A Schur complement for two bosons and an impurity on the complete graph of five sites

The bonds ⟨ij⟩ are 1–2, 1–3, 1–4, 1–5, 2–3, 2–4, 2–5, 3–4, 3–5, 4–5. Two bosons hop with amplitude −t and an impurity with −t′. Two bosons on one site have energy U, and each boson on the impurity's site adds V. Enclose the lowest eigenvalue E₀ for
  (a) t = 2; t′ = 1; U = 4; V = 6
  (b) t = 3; t′ = 4; U = 6; V = 1
  (c) t = 2; t′ = 1; U = −2; V = −4

Bounds, including intermediate ones, are rounded outwards (lower ones down, upper ones up). Percentages come from the rounded numbers as printed.

(a) Let ψ depend on the particles' sites, in the order named. No off-diagonal element is positive, so by Perron–Frobenius some ground state is nonnegative and has every symmetry. Up to the site permutations (1 2 3 4 5) and (1 2), and exchanging the bosons, the amplitudes (with their weights) are ψ₁ on [1,1,1] (5), ψ₂ on [1,1,2] (20), ψ₃ on [1,2,1] (40), ψ₄ on [1,2,3] (60). The weight w counts the configurations that share an amplitude. H is symmetric for the squared norm Σ wψ², and ⟨H⟩ = Σ wψ(Hψ)/Σ wψ². On the amplitudes, H acts as
  (Hψ)₁ = 16ψ₁ − 4ψ₂ − 16ψ₃
  (Hψ)₂ = −ψ₁ + ψ₂ − 4ψ₃ − 12ψ₄
  (Hψ)₃ = −2ψ₁ − 2ψ₂ − ψ₃ − 9ψ₄
  (Hψ)₄ = −4ψ₂ − 6ψ₃ − 10ψ₄

Single out ψ₄, which has the lowest diagonal entry. Call its index a, and write Hₐₖ for the coefficient of ψₖ in (Hψ)ₐ. The block Q of the other amplitudes has no positive off-diagonal element. So for any positive vector u, it exceeds the diagonal matrix of the ratios dₖ = (Qu)ₖ/uₖ by a sum of squares. Eliminating those amplitudes then proves H ≥ E, if E is below every dₖ and Σₖ HₐₖHₖₐ/(dₖ − E) ≤ Hₐₐ − E. With u = (1, …, 1) the ratios are −4, −4, −5, and E = −17.74 passes:
  48/(−4 + 17.74) + 54/(−5 + 17.74) ≤ 7.7321 ≤ −10 + 17.74 = 7.74.

With u = (4, 6, 5) the ratios are −10, −3, −5, and E = −17.59 passes:
  48/(−3 + 17.59) + 54/(−5 + 17.59) ≤ 7.5791 ≤ −10 + 17.59 = 7.59.

For an upper bound, ψ = (3, 6, 5, 7) has Hψ = (−56, −101, −86, −124) and ⟨H⟩ = (−840 − 12120 − 17200 − 52080)/(45 + 720 + 1000 + 2940) ≤ −17.4792. Second-order perturbation theory, Hₐₐ − Σₖ HₐₖHₖₐ/(Hₖₖ − Hₐₐ), gives −10 − 48/11 − 6 ≈ −20.364, provably too low.

Hence −17.59 ≤ E₀ ≤ −17.4792, a gap of 0.63% of the trial energy's depth below the best unsymmetrized configuration (at 0). Numerically (uncertified) E₀ ≈ −17.4846, so the lower bound has 95% of the slack.

(b) Now
  (Hψ)₁ = 8ψ₁ − 16ψ₂ − 24ψ₃
  (Hψ)₂ = −4ψ₁ − 6ψ₂ − 6ψ₃ − 18ψ₄
  (Hψ)₃ = −3ψ₁ − 3ψ₂ − 12ψ₃ − 21ψ₄
  (Hψ)₄ = −6ψ₂ − 14ψ₃ − 20ψ₄

Single out ψ₄. With u = (1, …, 1) the ratios are −32, −16, −18, and E = −38.84 passes:
  108/(−16 + 38.84) + 294/(−18 + 38.84) ≤ 18.8361 ≤ −20 + 38.84 = 18.84.

With u = (5, 5, 6) the ratios are −184/5, −86/5, −17, and E = −38.64 passes:
  108/(−86/5 + 38.64) + 294/(−17 + 38.64) ≤ 18.6233 ≤ −20 + 38.64 = 18.64.

For an upper bound, ψ = (4, 4, 5, 5) has Hψ = (−152, −160, −189, −194) and ⟨H⟩ = (−3040 − 12800 − 37800 − 58200)/(80 + 320 + 1000 + 1500) = −5592/145 ≤ −38.5655. Second-order perturbation theory gives −20 − 54/7 − 147/4 ≈ −64.464, provably too low.

Hence −38.64 ≤ E₀ ≤ −38.5655, a gap of 0.19% of the trial energy's depth below the best unsymmetrized configuration (at 0). Numerically E₀ ≈ −38.5788, so the lower bound has 82% of the slack.

(c) Now
  (Hψ)₁ = −10ψ₁ − 4ψ₂ − 16ψ₃
  (Hψ)₂ = −ψ₁ − 5ψ₂ − 4ψ₃ − 12ψ₄
  (Hψ)₃ = −2ψ₁ − 2ψ₂ − 11ψ₃ − 9ψ₄
  (Hψ)₄ = −4ψ₂ − 6ψ₃ − 10ψ₄

Single out ψ₃. With u = (1, …, 1) the ratios are −14, −18, −14, and E = −22.66 passes:
  32/(−14 + 22.66) + 8/(−18 + 22.66) + 54/(−14 + 22.66) ≤ 11.6475 ≤ −11 + 22.66 = 11.66.

With u = (12, 7, 6) the ratios are −37/3, −17, −44/3, and E = −22.5 passes:
  32/(−37/3 + 22.5) + 8/(−17 + 22.5) + 54/(−44/3 + 22.5) ≤ 11.4958 ≤ −11 + 22.5 = 11.5.

For an upper bound, ψ = (12, 7, 8, 6) has Hψ = (−276, −151, −180, −136) and ⟨H⟩ = (−16560 − 21140 − 57600 − 48960)/(720 + 980 + 2560 + 2160) = −7213/321 ≤ −22.4704. Second-order perturbation theory gives −11 − 32 − 4/3 − 54 ≈ −98.333, provably too low.

Hence −22.5 ≤ E₀ ≤ −22.4704, a gap of 0.24% of the trial energy's depth below the best unsymmetrized configuration (at −10). Numerically E₀ ≈ −22.4791, so the lower bound has 71% of the slack.